The mixture A₅B in a three-dimensional trap, with Coulomb forces

Five bosons A of mass 2 and one particle B of mass 1 move in ℝ³, each with p²/2m + ½mx² (ħ = ω = 1). A pair at distance r has V = 4/r for AA and V = 2/r for AB. E is the ground-state energy.

Bounds, including those on the pairs' levels, are rounded outwards (lower ones down, upper ones up). The gap and its percentage come from the printed numbers.

The total mass is 10 + 1 = 11. Post's identity makes H − 3/2 a sum of pair terms ½wp² + ½kr² + V, with k = mm′/11 and w = (m + m′)²/(11mm′). Bazley's projection certifies their levels.
pair | number | k | w | √(wk) | first order | level ≥
AA | 10 | 4/11 | 4/11 | 0.36364 | 0.5455 + 4.5135 | 3.0203
AB | 5 | 2/11 | 9/22 | 0.2727 | 0.4091 + 1.8426 | 1.5938
So E ≥ 1.5 + 10 × 3.0203 + 5 × 1.5938 = 39.6720.

The internal kinetic energy of A₅ can be reshared, since any normalized mix of pᵢ − P/N, pⱼ − P′/N′ and two species' relative momentum is conjugate to r, with P and P′ their total momenta. A share s from N bosons of total mass M gives like pairs w = 4s/M, and n unlike pairs √w = Σ√(s(N − 1)²/Mn) + √((M + M′)²/11MM′n). A gives 0.9 (was 10/11) to AA and 0.1 (was 1/11) to AB (0.34 s to optimize).
pair | w, rounded down | √(wk) | first order | level ≥
AA | 0.9 × 2/5 ≥ 0.36000 | 0.3618 | 0.5427 + 4.5249 | 3.0186
AB | [√(0.1 × 8/25) + √(11/50)]² ≥ 0.41980 | 0.27627 | 0.4144 + 1.8308 | 1.5971
Now E ≥ 1.5 + 10 × 3.0186 + 5 × 1.5971 = 39.6715.

From above take exp(−½Σar²), with a = 0.081 for AA and 0.07 for AB. A pair has ⟨r²⟩ = (3/2)R and ⟨1/r⟩ = 2/√(πR), where R is its resistance in a network of conductances a. Modes within A have stiffness 5 × 0.081 + 1 × 0.07 = 0.475. Energies are rounded up.
pair | R | (3/4)a(1/m + 1/m′) | (3/4)kR | ⟨V⟩ | all such pairs
AA | 2/0.475 ≈ 4.2105 | 0.0608 | 1.1484 | 2.1997 | 34.0890
AB | (4/5)/0.475 + 1/0.3500 ≈ 4.5414 | 0.0788 | 0.6193 | 1.0590 | 8.7855
With the centre of mass, E ≤ 44.3745.

So 39.6720 ≤ E ≤ 44.3745. The gap 4.7025 is 17% of the trial state's Σ|⟨V⟩| = 27.3, and resharing left a wider one, 4.7030, with its rounded shares and levels. Gaussians of the unrounded widths overshoot the reshared levels by totals of 3.9363 for AA and 0.7526 for AB, leaving 0.0141 for the trial state's extra kinetic energy and rounding.

Scaling every V gives:
V for AB | A's share to AB | Post | reshared | upper
0.4/r | 0.11 | 17.775 | 17.776 | 18.381
8/r | 0.09 | 90.852 | 90.852 | 107.357